Two fermions and an impurity in a one-dimensional trap

Two identical fermions A of mass 2 and an atom B of mass 1 move on a continuous line, each in a harmonic trap with ħ = ω = 1. Pairs repel by gδ(x − x′), with g(AB) = 5. E is the lowest level of odd parity of the internal motion, without the centre of mass's ½.

Bounds are rounded outwards (lower ones down, upper ones up). Gaps come from the printed numbers.

In mass-scaled coordinates this is a plane oscillator, where a pair of reduced mass μ makes a δ line of strength γ = g√μ: 5√(2/3) = 4.0825 for AB. Each ordering fills a wedge of angle φ, with cos²φ = 1 × (2/3)/2² = 1/6 (65.905°) for AAB and cos²φ = (2/3) × (2/3)/1² = 4/9 (48.190°) for ABA. Free levels are 2, 4, 4, 6, 6, 6, 8, 8, …, and hard cores on all three pairs give 1 + 180°/65.905° in AAB, so 2 ≤ E ≤ 3.732.

In the free state with (0, 1) quanta along and across AA, √π V = 2 × 4.0825 × 5/6 ≈ 6.804, so first order estimates 2 + 6.804/√π = 5.839, beyond even the hard-core value.

Weinstein weakens each line by letting it act on only n Hermite modes. With G their free resolvent, each negative eigenvalue of 1/γ + G(ε) is a level lifted above ε. Take ε = 3.32 and the mode x exp(−x²/2), which leaves 1.82 for the motion across. On one line G = Γ(−0.66)/2Γ(−0.16) = 0.2835. Between lines whose directions differ by θ, √π G = Σⱼ C(2j, j) 4⁻ʲ cos²ʲ⁻¹θ (cos²θ − 2j sin²θ)/(2j + 2 − ε):
AB and the other AB, θ = 180° − 48.190°: −√(4/9) × [−1/1.32 − (1/3)/0.68 − (8/27)/2.68 − (130/729)/4.68 − (70/729)/6.68 + …], so the whole series gives G = 0.5342.
On the normalized difference of the AB modes, 1/γ + G = 0.2449 + 0.2835 − 0.5342 ≈ −0.0058. Of one free level under 3.32, none can stay, so E ≥ 3.32. At 3.37, 0.040 lifts zero of one, too few.

Rayleigh–Ritz with polynomials in each wedge's polar coordinates gives upper bounds. Gaps are relative to the shift from 2, about 1.43.
n | trial functions | lower | upper | gap | time
1 | hard cores | 3.32 | 3.74 | 29% | 50 ms
2 | 12 | 3.428 | 3.455 | 1.9% | 50 ms
4 | 40 | 3.43342 | 3.43395 | 0.037% | 60 ms
8 | 84 | 3.433863 | 3.433927 | 0.0045% | 80 ms
16 | 180 | 3.4339166 | 3.4339258 | 0.00064% | 0.15 s
32 | 288 | 3.4339243 | 3.4339258 | 0.00010% | 0.33 s
So 3.4339243 ≤ E ≤ 3.4339258.

The same methods enclose the other low levels of this symmetry.
level | free | bounds (lower at n = 8) | all cores hard
second | 4 | [4.290227, 4.290240] | 1 + 180°/48.190° ≈ 4.735 in ABA
third | 4 | [5.36778, 5.36807] | 3 + 180°/65.905° ≈ 5.731 in AAB
fourth | 6 | [6.231705, 6.231731] | 1 + 360°/65.905° ≈ 6.462 in AAB
fifth | 6 | [6.301812, 6.301834] | 3 + 180°/48.190° ≈ 6.735 in ABA
sixth | 6 | [7.31157, 7.31239] | 5 + 180°/65.905° ≈ 7.731 in AAB

Scaling all couplings:
g(AB) | lower at n = 16 | upper
0.5 | 2.3422781 | 2.3422786
2.5 | 3.1101850 | 3.1101921
10 | 3.6023389 | 3.6023468
50 | 3.7095823 | 3.7095884